Metropolis dynamics of a binary source with two bits of memory

A doubly infinite stationary sequence of bits continues with a 1 after 00, 01, 10 and 11 with probabilities 3/4, 2/3, 2/3 and 1/3. Each site flips at the rate min(1, new probability/old probability). Bound the generator's gap Δ in equilibrium.

All bounds are rounded outwards (lower ones down, upper ones up), and the certificate's g − Σa is rounded down. The percentage width comes from the printed bounds, as does the percentage after “at least”, which is rounded down.

Minus the generator is H = Σhᵢ, where hᵢ flips site i (the dot), and is a projector times the sum g of its two rates:
context | 0 → 1 | 1 → 0 | g
00·00 00·10 01·00 | 1 | 3/16 | 19/16
00·01 01·01 10·00 10·10 | 1 | 9/32 | 41/32
00·11 11·00 | 1 | 3/4 | 7/4
01·10 | 1 | 1/2 | 3/2
01·11 11·10 | 1/2 | 1 | 3/2
10·01 | 1 | 27/64 | 91/64
10·11 11·01 | 8/9 | 1 | 17/9
11·11 | 1/8 | 1 | 9/8

Path coupling gives Δ ≥ κ if a one-site difference between two copies always heals faster, by κ, than it spreads. It spreads to a neighbour at the difference of that neighbour's two flip rates. The worst contexts, one for each net rate:
context | healing rate | spreading rates at offsets −2,−1,1,2 | net
1011·1011 | 3/2 | 23/32, 23/32, 37/64, 3/8 | −57/64
0101·1101 | 3/2 | 1/2, 37/64, 23/32, 23/32 | −65/64
0011·1100 | 9/8 | 9/16, 23/32, 23/32, 9/16 | −23/16
0011·1101 | 9/8 | 9/16, 23/32, 23/32, 23/32 | −51/32
1011·1101 | 9/8 | 23/32, 23/32, 23/32, 23/32 | −7/4
So it fails.

On 2 free sites (in parentheses) between fixed ones, the slowest blocks of H are
00(00,01,10,11)00: [[32,−16,−16,0], [−3,19,0,−16], [−3,0,19,−16], [0,−3,−3,6]]/16, eigenvalues 0, 19/16 (×2), 19/8
00(00,01,10,11)11 (and 1 more with this spectrum): [[64,−32,−32,0], [−24,56,0,−32], [−9,0,25,−16], [0,−24,−32,56]]/32, characteristic polynomial x(512x³ − 3216x² + 6184x − 3657), eigenvalues 0, 1.18, 1.89, 3.22
01(00,01,10,11)10: [[64,−32,−32,0], [−9,25,0,−16], [−9,0,25,−16], [0,−32,−32,64]]/32, eigenvalues 0, 25/32, 2, 89/32
01(00,01,10,11)11 (and 1 more with this spectrum): [[544,−256,−288,0], [−288,432,0,−144], [−81,0,117,−36], [0,−288,−288,576]]/288, characteristic polynomial x(576x³ − 3338x² + 5763x − 2809), eigenvalues 0, 0.827, 1.96, 3.01
11(00,01,10,11)11: [[128,−64,−64,0], [−72,81,0,−9], [−72,0,81,−9], [0,−72,−72,144]]/72, characteristic polynomial x(8x − 9)(72x² − 353x + 416), eigenvalues 0, 9/8, 1.97, 2.93

On 3 free sites, the slowest blocks of H are
00(000,001,010,011,100,101,110,111)10 (and 1 more with this spectrum): [[96,−32,−32,0,−32,0,0,0], [−6,70,0,−32,0,−32,0,0], [−9,0,73,−32,0,0,−32,0], [0,−24,−16,72,0,0,0,−32], [−6,0,0,0,70,−32,−32,0], [0,−9,0,0,−9,34,0,−16], [0,0,−6,0,−9,0,31,−16], [0,0,0,−24,0,−32,−32,88]]/32, eigenvalues 0, 0.836, 1.22, 2.03, 2.40, …
01(000,001,010,011,100,101,110,111)10: [[1728,−576,−576,0,−576,0,0,0], [−108,1196,0,−512,0,−576,0,0], [−243,0,1395,−576,0,0,−576,0], [0,−576,−288,1152,0,0,0,−288], [−108,0,0,0,1196,−576,−512,0], [0,−162,0,0,−162,396,0,−72], [0,0,−288,0,−576,0,1152,−288], [0,0,0,−576,0,−576,−576,1728]]/576, eigenvalues 0, 0.852, 1.09, 2.26, 2.43, …

A short certificate, checked exactly, is M = 0.5{h₁,h₂} + 0.5{h₂,h₃} + {h₁,h₃} + ΣᵢΣ_P aᵢ(P) g(P) Pᵢ ≥ 0, where h = Σg(P) P, with one projector P for each context:
context | g | a₁, a₂, a₃ | g − Σa
00·00 | 19/16 | 0.15, 0.4, 0.2 | 0.4375
00·01 | 41/32 | −0.29, 1, 0.14 | 0.43125
00·10 | 19/16 | 0.5, −0.05, 0.3 | 0.4375
00·11 | 7/4 | 0.57, 0.4, 0.35 | 0.43
01·00 | 19/16 | 0.3, 0, 0.45 | 0.4375
01·01 | 41/32 | 0.2, 0.3, 0.35 | 0.43125
01·10 | 3/2 | 0.5, 0.1, 0.47 | 0.43
01·11 | 3/2 | 0.7, 0.09, 0.28 | 0.43
10·00 | 41/32 | 0.15, 0.99, −0.29 | 0.43125
10·01 | 91/64 | 0.6, −0.15, 0.54 | 0.431875
10·10 | 41/32 | 0.35, 0.3, 0.2 | 0.43125
10·11 | 17/9 | 0.58, 0.4, 0.47 | 0.438
11·00 | 7/4 | 0.34, 0.4, 0.58 | 0.43
11·01 | 17/9 | 0.47, 0.4, 0.58 | 0.438
11·10 | 3/2 | 0.29, 0.09, 0.69 | 0.43
11·11 | 9/8 | 0.27, 0.15, 0.27 | 0.435
The anticommutators have total weight 1 at each distance up to 2, as in H², and farther terms commute and have products ≥ 0. So the translates of M add up to at most H² − 0.43H, and Δ ≥ 0.43.

The transfer matrix on 00, 01, 10, 11 is [[3,9,0,0], [0,0,4,8], [4,8,0,0], [0,0,8,4]]/12. From (x − 1)(36x³ + 15x² + 10x + 1) = 0 its top eigenvalue is 1, with left vector (4, 9, 9, 9) and right (1, 1, 1, 1). So P(000) = 1/31, P(001) = 3/31, P(010) = 3/31, P(011) = 6/31, P(100) = 3/31, P(101) = 6/31, P(110) = 6/31, P(111) = 3/31.

Upper bounds. A test function Σₓe^(ikx)uₓ gives Δ ≤ f/S, its Dirichlet form over its variance, per site. Below, [w] is 1 where the string w occurs and 0 elsewhere. For u = [0] at k = 2π/3, f sums probability × rate × |change|² over one direction of each move that contributes: 00(1→0)00 1/93 × 3/16 × 1; 00(1→0)01 2/93 × 9/32 × 1; 00(1→0)10 4/93 × 3/16 × 1; 00(1→0)11 2/93 × 3/4 × 1; 10(1→0)00 2/93 × 9/32 × 1; 10(1→0)01 4/93 × 27/64 × 1; 10(1→0)10 8/93 × 9/32 × 1; 10(1→0)11 4/93 × 1 × 1; 01(1→0)00 4/93 × 3/16 × 1; 01(1→0)01 8/93 × 9/32 × 1; 01(1→0)10 4/93 × 1/2 × 1; 01(1→0)11 2/93 × 1 × 1; 11(1→0)00 2/93 × 3/4 × 1; 11(1→0)01 4/93 × 1 × 1; 11(1→0)1 1/31 × 1 × 1. S is the Fourier sum of the covariances at all distances. The best few distinct bounds from each length of string, with k the best multiple of π/2 or π/3 for each u:
u | mean | covariance at distance 0, 1, … | k | S | f | Δ ≤
[0] | 13/31 | 234/961, −45/961, −45/961 | 2π/3 | 7560/19189 | 9/31 | 619/840
[01] | 9/31 | 198/961, −81/961, −19/961 | 2π/3 | 0.375 | 71/186 | 1.02
[11] | 9/31 | 198/961, 12/961, −50/961 | 2π/3 | 0.2645 | 8/31 | 0.976
[011] | 6/31 | 150/961, −36/961, −36/961 | 2π/3 | 0.274 | 21/62 | 1.24
[101] | 6/31 | 150/961, −36/961, 16/2883 | 2π/3 | 0.2455 | 119/496 | 0.978
[0110] | 4/31 | 108/961, −16/961, −16/961, 560/25947 | 2π/3 | 0.1997 | 164/837 | 0.982
Optimizing u on 3, 4, 5, 7, 9 sites (4, 8, 16, 64, 256 parameters, 0.4 s) gives Δ ≤ 0.667, 0.660, 0.657, 0.657, 0.656 at k = 5π/8.

Lower bounds. Let εₘ be the least nonzero level of m consecutive terms with the worst fixed boundary. Terms more than 2 apart commute, so their products are ≥ 0, and ‖h‖ ≤ 17/9. Squaring the block and adding its translates, as Knabe did, then gives Δ ≥ (mεₘ − 2² × 17/9)/(m − 2), which no length below makes positive. More flexibly, a semidefinite program makes Σᵢⱼhᵢhⱼ/(m − |i − j|) − γΣhᵢ/m + Y⊗1 − 1⊗Y ≥ 0 on the block, where Y acts on the excited states of m − 1 terms, within each class of strings that they connect. Over all translates Y cancels and only distant products are missing, so H² ≥ γH and Δ ≥ γ.
m | largest matrix | εₘ ≥ | that boundary | unknowns in Y | γ | seconds
3 | 8 | 0.8357 | 00…10 | 96 | 0.562 | 0.05
4 | 16 | 0.7722 | 11…11 | 448 | 0.619 | 0.1
5 | 32 | 0.7240 | 01…10 | 1920 | 0.643 | 2
6 | 64 | 0.7317 | 00…11 | – | not run | 0.04
7 | 128 | 0.7068 | 11…11 | – | not run | 0.09
8 | 256 | 0.6995 | 01…10 | – | not run | 0.4

What mattered at m = 5. Each version of that inequality is limited by a worst block state (uncertified), whose products at distance 0, 1, … add up to about the best γ, in units of its energy. With Y = 0 it has 18, 29, 5, 29, 18% (100% in all before rounding) of its energy on successive terms, whereas Y forces equal shares.
version | % of its energy in the leading contexts | products by distance | γ
Y = 0 | 01·11: 16, 11·10: 16, 01·01: 13, 10·10: 13, the rest: 42 | 1.491, −0.640, −0.424, 0.014, 0.001 | 0.442
no products beyond distance 2 | 01·01: 13, 10·10: 13, 10·11: 12, 11·01: 12, the rest: 50 | 1.496, −0.443, −0.461 | 0.591
full | 10·11: 13, 11·01: 13, 01·01: 11, 10·10: 11, the rest: 52 | 1.518, −0.397, −0.497, 0.013, 0.006 | 0.643

So 0.643 ≤ Δ ≤ 0.656, a width of 2.0% of the upper bound. The level ε₈ exceeds Δ by at least 6.6%.